The best order of 4 unequal ions on a ring

4 classical particles move on a circle of radius 1: 1 of kind A (charge q = 2), 2 of kind B (charge q = 3) and 1 of kind C (charge q = 4). A pair at chord distance r adds qq′/r. Find the order in the ground state, and enclose its energy E₀.

Bounds, including the cost of other orders, are rounded outwards (lower ones down, upper ones up), and the closest rival's energy down and its slack up. Percentages come from the printed bounds.

Clusters first. Each pair is best off diametrically opposite, which gives AB 2 × 3, AC 1 × 4, BB 1 × 4.5, BC 2 × 6. So E₀ ≥ 26.5. The sum of a triple's three such pair energies has the minimum (certified as below) ABB 12.079 (×1), ABC 14.893 (×2), BBC 19.019 (×1). Each pair lies in 2 triples, and dividing the total by 2 gives E₀ ≥ 30.44.

In a fixed cyclic order a pair's angle θ stays between 0 and 2π, and with r = 2 sin(θ/2) its energy has a second derivative of at least (1/8)qq′. Under shifts δ with Σqδ = 0, the pairs' Taylor terms ½ × (1/8)qq′(δ − δ′)² add up to (3/4)Σqδ², as Σq = 12. So trial angles with net torques G (per radian) bound their whole order by E ≥ E_trial − Σ (1/3)G²/q. Take ABBC at 0, 80, 171, 271 degrees. For each later particle, a row gives the distance, the pair energy and the torque on that particle, each calculated from the angles.
A₁ | 1.286, 4.6672, 2.781 | 1.994, 3.0093, 0.118 | 1.402, 5.7069, −2.904
B₂ | 1.427, 6.3091, 3.1 | 1.991, 6.0278, −0.29
B₃ | 1.532, 7.8324, 3.286
particle | G | slack
A₁ | 0.005 | 4.2×10⁻⁶
B₂ | −0.029 | 9.3×10⁻⁵
B₃ | −0.068 | 0.00051
C₄ | 0.092 | 0.00071
The rows' pair energies sum to 13.3834 + 12.3369 + 7.8324. The minimum for ABBC is therefore in [33.5513, 33.5527].

trial for ABBC | lower | upper | gap/E₀
equal spacing | 33.24 | 33.75 | 1.5%
equilibrium rounded to 5° | 33.5482 | 33.5549 | 0.020%
equilibrium rounded to 1° | 33.5513 | 33.5527 | 0.0042%
equilibrium rounded to 0.1° | 33.5521314 | 33.5521350 | 1.1×10⁻⁵%
Measured from the final upper bound, the cluster bounds leave 21% and 9.3%.

The closest rival, ABCB, taken at 0, 80, 180, 280, has the torques 0, −0.102, 0, 0.102, so it can't go below its energy less its slack, 33.5686 − 0.0024 = 33.5662. Certifying all 2 orders (up to rotation and reflection) at their equilibria, in interval arithmetic, took under 0.01 s.
rank | order | spacings, each to the nearest degree | E, at least
1 | ABBC | 80, 91, 101, 89 | 33.5521335
2 | ABCB | 79, 101, 101, 79 | 33.5677
The first equilibrium's energy is at most 33.5521336. So 33.5521335 ≤ E₀ ≤ 33.5521336, and the ground state is ABBC. Any inequivalent order costs at least 0.015 more, about 0.045% of E₀.